A particle in a floor plan of 15 rectangles

· · · A · · ·
· B C D E F ·
· · G H I J K
L M N O · · ·

The columns are 3, 3, 2, 4, 1, 4 and 3 wide, and the rows, from the top, 1, 1, 2 and 1 high. Bound the lowest eigenvalue λ of the continuum −∇² in the lettered region, with ψ = 0 on its walls. Where is the coarse lower bound's slack?

Bounds are rounded outwards (lower ones down, upper ones up). Gaps come from the printed bounds.

Enlarging the region lowers λ, so the enclosing 20×5 box gives λ ≥ π²(1/400 + 1/25) ≥ 0.4194. Rounding it into a disc of the same area 58 also lowers it (Faber–Krahn), so λ ≥ 2.4048²π/58 ≥ 0.3132. Along a wall-to-wall chord of length ℓ, the kinetic energy is at least π²/ℓ² per unit probability. Summed over the axis-parallel chords through a point, 1/ℓ² is 1/196 + 1/25 = 221/4900 in D and H; 1/144 + 1/25 = 169/3600 in O; 1/196 + 1/16 = 53/784 in C and G; 1/144 + 1/16 = 5/72 in N; 1/25 + 1/16 = 41/400 in A; 1/196 + 1/9 = 205/1764 in E, F, I and J; and no less in B, K, L and M. So λ ≥ 221π²/4900 ≥ 0.4451.

The inscribed 6×4 rectangle CDGHNO gives λ ≤ 13π²/144 ≤ 0.8911. A better trial state mixes the normalized ground states of three rectangles, each extended by zero: u₁ on CDGHNO (6×4, level 0.8911), u₂ on ADHO (4×5, level 1.012) and u₃ on CDEFGHIJ (11×3, level 1.179). Where they overlap, (∫uᵢuⱼ, ∫∇uᵢ·∇uⱼ) is (0.753, 0.504) for u₁u₂; (0.590, 0.413) for u₁u₃; (0.613, 0.293) for u₂u₃. These are rounded to the safe side, and ψ = 10u₁ + 9u₂ + 5u₃ has ∫ψ² ≥ 455.71 and ∫|∇ψ|² ≤ 358.947, so λ ≤ 0.7877.

Hersch's method gives each shared edge its own number p, and adds p∫ψ² over that edge to the energy on one side and −p∫ψ² on the other, which changes nothing in total. Each rectangle then separates into intervals with these Robin coefficients at their ends (∞ at walls), and λ is at least the lowest rectangle's level. The table gives each interval's two coefficients and its ground state, with rounded constants and coordinates measured within the rectangle, and adds up the exact levels, each rounded down.

rectangle | x ends: ground state | y ends: ground state | level ≥
A | (∞, ∞): sin(πx/4) | (−0.99, ∞): sin(0.173(1−y)) | 0.616 + 0.029 = 0.645
B | (∞, −3.04): sinh(3.04x) | (∞, ∞): sin(πy) | −9.242 + 9.869 = 0.627
C | (3.04, −0.84): sinh(0.801x + 0.27) | (−0.53, ∞): sin(1.13(1−y)) | −0.642 + 1.284 = 0.642
D | (0.84, 0.84): sin(0.512x + 0.55) | (−0.27, 0.99): sin(0.603(1−y) + 0.55) | 0.261 + 0.363 = 0.624
E | (−0.84, 0.69): cosh(0.875(1−x) + 1.1) | (−0.48, ∞): sin(1.19(1−y)) | −0.767 + 1.407 = 0.640
F | (−0.69, ∞): sinh(0.684(4−x)) | (−0.6, ∞): sin(1.05(1−y)) | −0.469 + 1.108 = 0.639
G | (∞, −0.42): sin(0.341x) | (0.74, 0.53): cos(0.718y − 0.80) | 0.116 + 0.515 = 0.631
H | (0.42, 0.64): cos(0.435x − 0.77) | (0.89, 0.27): cos(0.660y − 0.93) | 0.189 + 0.436 = 0.625
I | (−0.64, 0.68): sinh(0.625(1−x) + 1.6) | (∞, 0.48): sin(1.01y) | −0.391 + 1.015 = 0.624
J | (−0.68, 1.35): sinh(0.678(4−x) + 0.55) | (∞, 0.6): sin(1.05y) | −0.460 + 1.093 = 0.633
K | (−1.35, ∞): sinh(1.35(3−x)) | (∞, ∞): sin(πy/2) | −1.821 + 2.467 = 0.646
L | (∞, −3.04): sinh(3.04x) | (∞, ∞): sin(πy) | −9.242 + 9.869 = 0.627
M | (3.04, −3.04): exp(3.04x) | (∞, ∞): sin(πy) | −9.242 + 9.869 = 0.627
N | (3.04, −0.51): sinh(0.329x + 0.11) | (∞, −0.74): sin(0.861y) | −0.109 + 0.740 = 0.631
O | (0.51, ∞): sin(0.574(4−x)) | (∞, −0.89): sin(0.568y) | 0.329 + 0.322 = 0.651

Hence λ ≥ 0.624, set by D and I. Subdividing tightens this. Each row below uses the optimal p on its grid for the lower bound, and Rayleigh–Ritz with piecewise biquadratic functions for the upper one. Graded parts grow as 1:3:5:… from both ends.

parts per side | numbers p | functions | lower | upper | gap/upper | time
1 | 18 | 37 | 0.628 | 0.671 | 6.4% | 6 ms
2 equal | 96 | 193 | 0.635 | 0.665 | 4.5% | 20 ms
4 equal | 432 | 865 | 0.645 | 0.661 | 2.4% | 40 ms
8 equal | 1824 | 3649 | 0.6520 | 0.6590 | 1.1% | 0.1 s
8 graded | 1824 | 3649 | 0.6552 | 0.6582 | 0.46% | 0.1 s
16 graded | 7488 | 14977 | 0.65715 | 0.65804 | 0.14% | 0.7 s

The certificate's 0.624 closes 84% of the gap between the chords' 0.4451 and the upper bound 0.65804.

With undivided rectangles, the best p makes all 15 levels equal, and their Lagrange multipliers act as probabilities. On the best trial state the 15 inequalities have a total slack of 0.65804 − 0.628 ≈ 0.030. The shares, uncertified, are:

rectangle | multiplier | trial probability | slack
H | 57.8% | 59.5% | 31.4%
D | 20.4% | 20.0% | 41.7%
G | 6.8% | 6.9% | 0.7%
O | 4.4% | 4.4% | 6.8%
A | 3.3% | 3.0% | 9.2%
I | 3.3% | 2.6% | 3.5%
C | 1.0% | 1.1% | 3.5%
J | 1.1% | 0.9% | 0.1%
E | 0.9% | 0.7% | 2.0%
N | 0.7% | 0.7% | 0.9%
the other five together | 0.3% | 0.2% | 0.2%